A ground-state bootstrap for the interacting cluster chain

Each site n ∈ ℤ has a spin ½, with Pauli matrices Xₙ, Yₙ, Zₙ, and

H = Σₙ [−XₙZₙ₊₁Xₙ₊₂ − 0.5 Zₙ − ZₙZₙ₊₁].

Without a trial state, bound ⟨XₙXₙ₊₂⟩ and the energy per site, e, in every translation-invariant ground state.

Bounds are rounded outwards (lower ones down, upper ones up). Widths and percentages come from the printed bounds.

A ground state is stationary and no local operator A can lower its energy, so ⟨[H, A]⟩ = 0 and ⟨A†[H, A]⟩ ≥ 0. Here

[H, Xₙ] = 2i(−0.5Yₙ − Zₙ₋₁Yₙ − YₙZₙ₊₁ − Xₙ₋₁YₙXₙ₊₁),
[H, Yₙ] = 2i(0.5Xₙ + Zₙ₋₁Xₙ + XₙZₙ₊₁ − Xₙ₋₂Zₙ₋₁Zₙ + Xₙ₋₁XₙXₙ₊₁ − ZₙZₙ₊₁Xₙ₊₂),
[H, Zₙ] = 2i(Xₙ₋₂Zₙ₋₁Yₙ + YₙZₙ₊₁Xₙ₊₂).

A semidefinite program over locally translation-invariant density matrices on four spins gives only ⟨XₙXₙ₊₂⟩ ≥ −1. Each line adds one equation, or the real part of one inequality, rescaled and with its strings translated to the origin. It was picked for its gain and brevity, from up to 12 violated ones tried at that step. Its value at the previous optimum and the program's new bound follow. Any last steps that gained almost nothing are left out.
- A = 2Y₁ − 2iX₁Z₂ + Y₁Z₂: ⟨7Z₁ − 40Z₁Z₂ − 8X₁X₃ + 16Z₁Z₃ − 38X₁Z₂X₃ − 8Z₁Z₂Z₃ − 8X₁Z₂X₃Z₄ + 8Z₁X₂Z₃X₄⟩ ≤ −20 (was 6.47), and now ⟨XₙXₙ₊₂⟩ ≥ −0.740.
- A = 2X₁Y₂ + 2Y₁X₂ + iY₁Y₂: ⟨9Z₁ + 14Z₁Z₂ + 16Z₁Z₃ + 18X₁Z₂X₃ − 8Z₁Z₂Z₃ − 4X₁Z₂X₃Z₄ − 4Z₁X₂Z₃X₄⟩ ≥ 4 (was −17.22), and now ⟨XₙXₙ₊₂⟩ ≥ −0.708.
- A = X₁X₂ − iX₁Y₂ − iY₁X₂: ⟨9Z₁ + 8Z₁Z₂ + 4X₁X₃ + 4Z₁Z₃ + 6X₁Z₂X₃ + 4Z₁Z₂Z₃⟩ ≥ −2 (was −3.24), and now ⟨XₙXₙ₊₂⟩ ≥ −0.699.
- A = X₁ − iY₁ − X₁Z₂: ⟨5Z₁ + 10Z₁Z₂ + 4X₁X₃ − 4Z₁Z₃ + 10X₁Z₂X₃ − 4Z₁Z₂Z₃⟩ ≥ 2 (was −0.67), and now ⟨XₙXₙ₊₂⟩ ≥ −0.687.

Starting afresh from ⟨XₙXₙ₊₂⟩ ≤ 1:
- A = 2X₁ + 2iY₁ + X₁Z₂: ⟨19Z₁ − 40Z₁Z₂ + 16X₁X₃ + 8Z₁Z₃ − 34X₁Z₂X₃ − 8Z₁Z₂Z₃⟩ ≤ −16 (was 15.24), and now ⟨XₙXₙ₊₂⟩ ≤ 0.594.

Starting afresh from e ≤ 1.430:
- A = X₁ + iY₁Z₂: ⟨2Z₁Z₂ − Z₁Z₃ + 2X₁Z₂X₃⟩ ≥ 1 (was −3.80), and now e ≤ 0.001.
- A = 2X₁X₂ + iX₁Y₂ − 2Y₁Y₂: ⟨9Z₁ + 14Z₁Z₂ − 4X₁X₃ + 16Z₁Z₃ + 18X₁Z₂X₃ − 8Z₁Z₂Z₃ − 4Z₁X₂Z₃X₄⟩ ≥ 4 (was −16.00), and now e ≤ −0.215.
- A = 2X₁X₂ − iX₁Y₂ − 2Y₁Y₂: ⟨25Z₁ + 22Z₁Z₂ + 4X₁X₃ + 16Z₁Z₃ + 18X₁Z₂X₃ + 8Z₁Z₂Z₃ + 4Z₁X₂Z₃X₄⟩ ≥ −4 (was −7.78), and now e ≤ −0.242.

The state may be averaged over complex conjugation and over the Pauli strings that commute with H, which settles many equations. With the remaining ones that fit the window (for single strings A within it), and the inequalities of all A on k adjacent spins, the bounds are as follows. Widths are those of e, relative to the estimate |e| ≈ 1.60515 from the trial state below.

spins | k | equations | ⟨XₙXₙ₊₂⟩ | e | width / |e| | time
3 | 1 | 0 | −0.972 to 0.775 | −1.717 to 0.115 | 114% | 0.05 s
4 | 2 | 0 | −0.675 to 0.568 | −1.717 to −0.264 | 91% | 0.07 s
5 | 3 | 6 | −0.181 to 0.280 | −1.630 to −0.780 | 53% | 0.3 s
6 | 4 | 24 | 0.142 to 0.256 | −1.630 to −1.517 | 7.0% | 5 s

A matrix-product state of bond dimension 32 has ⟨XₙXₙ₊₂⟩ = 0.1970 and proves e ≤ −1.60515. On six spins:

conditions | ⟨XₙXₙ₊₂⟩
equations only | −0.812 to 0.706
equations, k = 1 | −0.756 to 0.547
equations, k = 2 | −0.626 to 0.386
equations, k = 3 | −0.111 to 0.274
equations, k = 4 | 0.142 to 0.256
e ≤ −1.60515 only | 0.142 to 0.345
equations, k = 4, e ≤ −1.60515 | 0.191 to 0.250

The interval from commutators, of width 0.114, is 1.8 times narrower than the one from the trial energy, of width 0.203. On six spins positivity alone gives e ≥ −1.630, and commutators add nothing to these digits. Without a trial state, the best bounds are 0.142 ≤ ⟨XₙXₙ₊₂⟩ ≤ 0.256 and −1.630 ≤ e ≤ −1.517. They come from the first table's row for six spins. The programs' certificates are not printed.